Quantum bond vibrations in an acyclic C₁₃H₁₅⁺ skeleton

In a Su–Schrieffer–Heeger model without Coulomb terms, 12 π electrons in all, each of spin ½, move on 13 carbon atoms, bonded along 1–2–3–4–5–6–7–8–9–10, 8–12–13, 9–11. The one-electron matrix h has −t on each of the 12 bonds, and each t is the coordinate of its own untruncated oscillator, with the potential (t − 1)²/κ and the quantum ω. In units of an unstrained bond's hopping, κ = 1 and ω = 0.1. Enclose the ground energy E, counted from the free oscillators' zero-point energy.

Bounds are rounded outwards (lower ones down, upper ones up), and both terms of a bond's energy are rounded so as to lower it. The tables' gaps come from the printed numbers.

At t = 1, det(x + h) = x(x² − 2)(x¹⁰ − 10x⁸ + 33x⁶ − 41x⁴ + 17x² − 1). The occupied Hückel levels are −2.132, −1.816, −1.414, −1.187, −0.823, −0.265, which before rounding give −15.273. A Lewis structure that doubles 1–2, 3–4, 5–6, 7–8, 9–11, 12–13, at t = 2, gives E ≤ −6·3 = −18.

At any geometry the electrons' energy is at least −tr|X| − μ, with X = h − μ, and tr|X| ≤ tr(A + XA⁻¹X)/2 for every matrix A > 0. That is quadratic in the t's, so H lies above a set of softened harmonic oscillators. For μ = 0 and a diagonal A, each atom adds −A/2. A bond gains −ct², with c the mean of 1/A on its two atoms, and its ground energy is −c/(1 − κc) + (ω/2)(√(1 − κc) − 1).
A = 2.4, as in McClelland's bound, gives E ≥ −13·1.2 − 12(0.7143 + 0.0119) = −24.3144. Better, take A = 1.9 on the four atoms with one bond, 2.4 on the seven atoms with two bonds and 2.9 on the two atoms with three bonds:
two bonds of type 1–2: c = 215/456, 1 − κc = 241/456, energy −0.8922 − 0.0137
two bonds of type 1–3: c = 240/551, 1 − κc = 311/551, energy −0.7718 − 0.0125
five bonds of type 2–2: c = 5/12, 1 − κc = 7/12, energy −0.7143 − 0.0119
two bonds of type 2–3: c = 265/696, 1 − κc = 431/696, energy −0.6149 − 0.0107
one bond of type 3–3: c = 10/29, 1 − κc = 19/29, energy −0.5264 − 0.0096
So E ≥ −(4·1.9 + 7·2.4 + 2·2.9)/2 − 2·0.9059 − 2·0.7843 − 5·0.7262 − 2·0.6256 − 1·0.536 = −23.8986.

From above, relaxing the bonds to t = 1 + κp, with p the bond order, moves the levels to −3.32, −2.94, −2.35, −2.12, −1.51, −0.75, at an elastic cost of 5.433. From the unrounded levels, that determinant gives E ≤ −20.544, and mixing in states with one phonon and one electron–hole pair gives E ≤ −20.589 (30 ms). The unrounded levels' HOMO–LUMO gap goes from 0.265 to 0.749. The tables give upper minus lower bound relative to the upper bound's gain over Hückel, here 5.316. The choice A = |X|, with μ at the Fermi level, makes the inequality exact at one geometry. At the relaxed one its diagonal is 1.79, 2.29, 2.09, 2.16, 2.11, 2.14, 2.09, 2.34, 2.64, 1.31, 1.31, 2.27, 1.81. The first two rows are worked above, and the last bound is a separate certificate with a full matrix A.
A | E ≥ | gap
a number | −24.3144 | 70%
by number of bonds | −23.8986 | 62%
|X| with every t ≈ 1.63 | no bound: the oscillators are unstable | undefined
|X| at the relaxed geometry | no bound: the oscillators are unstable | undefined
optimized (70 ms) | −20.894 | 5.7%

The optimized A leaves frequencies of 0.10, 0.22, 0.34, 0.42, 0.46, 0.54, 0.58, 0.69, 0.73, 0.76, 0.77, 0.79 times ω. Against the determinant it loses 0.350, 20% of that in the potential's minimum and 80% in zero-point energy, while the phonon admixture gains 0.045. Uncertified:
bonds | Hückel p | relaxed t | mean t in the lower bound
1–2 | 0.86 | 1.93 | 1.90
2–3 | 0.50 | 1.36 | 1.40
3–4 | 0.74 | 1.86 | 1.78
4–5 | 0.55 | 1.40 | 1.48
5–6 | 0.72 | 1.84 | 1.74
6–7 | 0.57 | 1.42 | 1.50
7–8 | 0.69 | 1.82 | 1.73
8–9 | 0.38 | 1.30 | 1.32
8–12 | 0.46 | 1.34 | 1.38
9–10, 9–11 | 0.65 | 1.67 | 1.66
12–13 | 0.87 | 1.93 | 1.90

one change | range of relaxed t | E ≥, relaxed A | E ≥, optimized A | E ≤ | gap
ω = 0.03 | as above | unstable | −20.689 | −20.558 | 2.5%
ω = 0.3 | as above | unstable | −21.409 | −20.669 | 14%
ω = 0.5 | as above | unstable | −21.871 | −20.738 | 21%
ω = 1 | as above | unstable | −22.908 | −20.878 | 36%
κ = 0.1 | 1.04 to 1.09 | −15.834 | −15.833 | −15.793 | 7.7%
κ = 0.2 | 1.07 to 1.18 | −16.395 | −16.390 | −16.316 | 7.1%
κ = 0.3 | 1.11 to 1.27 | −16.958 | −16.948 | −16.840 | 6.9%
κ = 1.2 | 1.34 to 2.13 | unstable | −22.043 | −21.686 | 5.6%
κ = 1.5 | 1.39 to 2.43 | unstable | −23.790 | −23.350 | 5.4%